Cutting a 12-site piece of the triangular lattice into fragments: lower bounds in the attractive Hubbard model

The sites, with one orbital each, lie on a triangular grid:

   1           2
 3   4       5   6
   7   8   9  10  11
    12

The 19 nearest-neighbour bonds are 3–4, 5–6, 7–8–9–10–11, 1–3, 1–4, 2–5, 2–6, 3–7, 4–7, 4–8, 5–9, 5–10, 6–10, 6–11, 7–12 and 8–12. The Hamiltonian is H = −Σ tᵢⱼhᵢⱼ + U Σ nᵢ↑nᵢ↓, where hᵢⱼ = Σσ (c†ᵢσ cⱼσ + h.c.) hops along a bond. The hopping tᵢⱼ is 0.5 on 5–6 and 6–10, and 1 on the other bonds, with U = −2.

We bound E₀, the lowest energy of this finite lattice model with 14 electrons, using interacting pieces of at most five sites.

Bounds are rounded outwards (lower ones down, upper ones up, after a tiny safety margin that can shift even round values). Gaps and percentages come from the printed numbers.

From above, the best determinant found gives −24.500 and a Lanczos vector of spin 0 over 627,264 determinants gives E₀ ≤ −25.120, with a hopping energy of −15.1. For a lower bound, put xᵢ = nᵢ − 1 and qᵢ = xᵢ²/2. Since Σxᵢ = 2, the on-site terms equal −2Σqᵢ − 2, and any multiple μ(Σxᵢ − 2) can be subtracted. If H is cut into pieces, E₀ is at least the sum of their lowest eigenvalues, each taken over all electron numbers N and spins S (Anderson's bound).

Start with the bonds. Each term is shared equally among those of the 19 pieces that contain it. Here μ = 1.8, which leaves a constant of 1.6. Like pieces share a row.

piece | how many | N, S | energy ≥
−h₁₃ − q₁ − (2/3)q₃ − 0.9x₁ − 0.6x₃ | 1 | 2, 0 | −2.493
−h₁₄ − q₁ − 0.5q₄ − 0.9x₁ − 0.45x₄ | 7 | 2, 0 | −2.480
−h₃₄ − (2/3)q₃ − 0.5q₄ − 0.6x₃ − 0.45x₄ | 5 | 2, 0 | −2.321
−h₄₇ − 0.5(q₄ + q₇) − 0.45(x₄ + x₇) | 4 | 2, 0 | −2.266
−0.5h₅₆ − 0.5(q₅ + q₆) − 0.45(x₅ + x₆) | 2 | 4, 0 | −1.401

So E₀ ≥ 1.6 − 2.493 − 7×2.480 − 5×2.321 − 4×2.266 − 2×1.401 = −41.724. The pieces' ground states disagree: ⟨q₅⟩ is 0.281 in {5, 10} but 0.500 in {5, 6} (the symmetry-averaged trial state has 0.308). Moving a little of a term to the piece where it contributes the higher energy raises the sum.

The next table tunes the shares, then adds a free-electron piece that spans the whole graph (its minimum is −Σ|one-electron levels|), and then lets overlapping pieces trade terms Sᵢ·Sⱼ, xᵢxⱼ and longer hops that cancel in the sum. Each entry has its own tuned μ. A piece that lies inside a larger one is dropped. A linking piece is a bond that those rings miss, with its neighbours if that makes at most six.

pieces | how many | sites in each | equal | tuned | free piece | trades | gap/hopping energy | seconds
bonds | 19 | 2 | −41.65 | −40.41 | −28.69 | −28.69 | 24% | 1.8
stars (a site and its neighbours) | 7 | 4–5 | −27.61 | −26.07 | −25.95 | −25.66 | 3.6% | 5.2
connected triples | 30 | 3 | −34.85 | −27.62 | −27.02 | −26.83 | 11% | 6.9
triangles with linking pieces | 9 | 2–3 | −30.30 | −28.11 | −27.09 | −27.08 | 13% | 1.7
connected sets of four | 41 | 4 | −32.12 | −26.51 | −26.33 | −26.01 | 5.9% | 28
fused triangles (joined in pairs where they share a bond) with linking pieces | 7 | 2–4 | −29.80 | −27.40 | −26.58 | −26.47 | 8.9% | 1.9

For the stars, the three steps remove 62%, 5% and 12% of the equal shares' gap.

Here is a whole certificate on the stars, with the shares from the column “free piece” rounded. Here μ = 0.75, which leaves a constant of −0.5. Copies are images under the symmetry (2↔11, 5↔10). A piece's slack is its mean in the symmetry-averaged trial state less its bound.

piece | copies | N, S | energy ≥ | slack
−0.77(h₁₃ + h₃₄) − 0.73h₁₄ − 0.63h₃₇ − 0.48h₄₇ − 0.21h₄₈ − 0.2h₇₈ − 2q₁ − 1.86q₃ − 1.8q₄ − 1.07q₇ + 0.24q₈ − 0.59x₁ − 0.5x₃ − 0.56x₄ − 0.21x₇ − 0.04x₈ | 1 | 5, 1/2 | −5.662 | 0.130
−0.52h₂₅ − 0.34h₂₆ − 0.15h₅₆ − 0.28h₅₉ − 0.3h₅,₁₀ − 0.04h₆,₁₀ − 0.16h₉,₁₀ − 0.94q₂ − 1.63q₅ + 0.07q₆ − 0.25q₉ − 0.05q₁₀ − 0.32x₂ − 0.29x₅ − 0.15x₆ − 0.17x₉ − 0.1x₁₀ | 2 | 6, 0 | −2.719 | 0.075
−0.48(h₂₅ + h₁₀,₁₁) − 0.66(h₂₆ + h₆,₁₁) − 0.31(h₅₆ + h₆,₁₀) − 0.17h₅,₁₀ − 1.06(q₂ + q₁₁) − 0.31(q₅ + q₁₀) − 2.14q₆ − 0.43(x₂ + x₁₁) − 0.13(x₅ + x₁₀) − 0.45x₆ | 1 | 6, 0 | −4.708 | 0.052
−0.06h₃₄ − 0.13h₃₇ − 0.09h₄₇ − 0.03h₄₈ − 0.15h₇₈ − 0.28h₇,₁₂ − 0.19h₈,₁₂ − 0.14q₃ − 0.05(q₄ + q₈) − 0.72q₇ − 0.69q₁₂ − 0.04x₃ − 0.02x₄ − 0.18x₇ − 0.07x₈ − 0.23x₁₂ | 1 | 4, 0 | −1.469 | 0.049
−0.07h₄₇ − 0.33h₄₈ − 0.35h₇₈ − 0.44h₇,₁₂ − 0.3h₈₉ − 0.52h₈,₁₂ − 0.15q₄ − 0.21q₇ − 2.09q₈ − 0.05q₉ − 1.31q₁₂ + 0.02x₄ − 0.21x₇ − 0.26x₈ + 0.01x₉ − 0.38x₁₂ | 1 | 4, 0 | −3.268 | 0.201
−0.3(h₅₉ + h₉,₁₀) − 0.09h₅,₁₀ − 0.24h₈₉ − 0.01(q₅ + q₁₀) − 0.1q₈ − 1.45q₉ − 0.09(x₅ + x₁₀) + 0.06x₈ − 0.12x₉ | 1 | 6, 0 | −1.477 | 0.096
−0.23h₁₃ − 0.27h₁₄ − 0.17h₃₄ − 0.24h₃₇ − 0.36h₄₇ − 0.43h₄₈ − 0.26(h₅₉ + h₉,₁₀) − 0.14h₅,₁₀ − 0.3h₇₈ − 0.28h₇,₁₂ − 0.46h₈₉ − 0.29h₈,₁₂ − 0.16x₁ − 0.21x₃ − 0.19x₄ − 0.14(x₅ + x₁₀ + x₁₂) − 0.15x₇ − 0.44x₈ − 0.3x₉ | 1 | free | −3.447 | 0.171

So E₀ ≥ −0.5 − 5.662 − 2×2.719 − 4.708 − 1.469 − 3.268 − 1.477 − 3.447 = −25.969. The slacks of all copies add up to 0.849, which is this certificate's gap, and 24% of that lies in the piece on {4, 7, 8, 9, 12}. The best entry in the table of all the cuts gives −25.66 ≤ E₀ ≤ −25.120.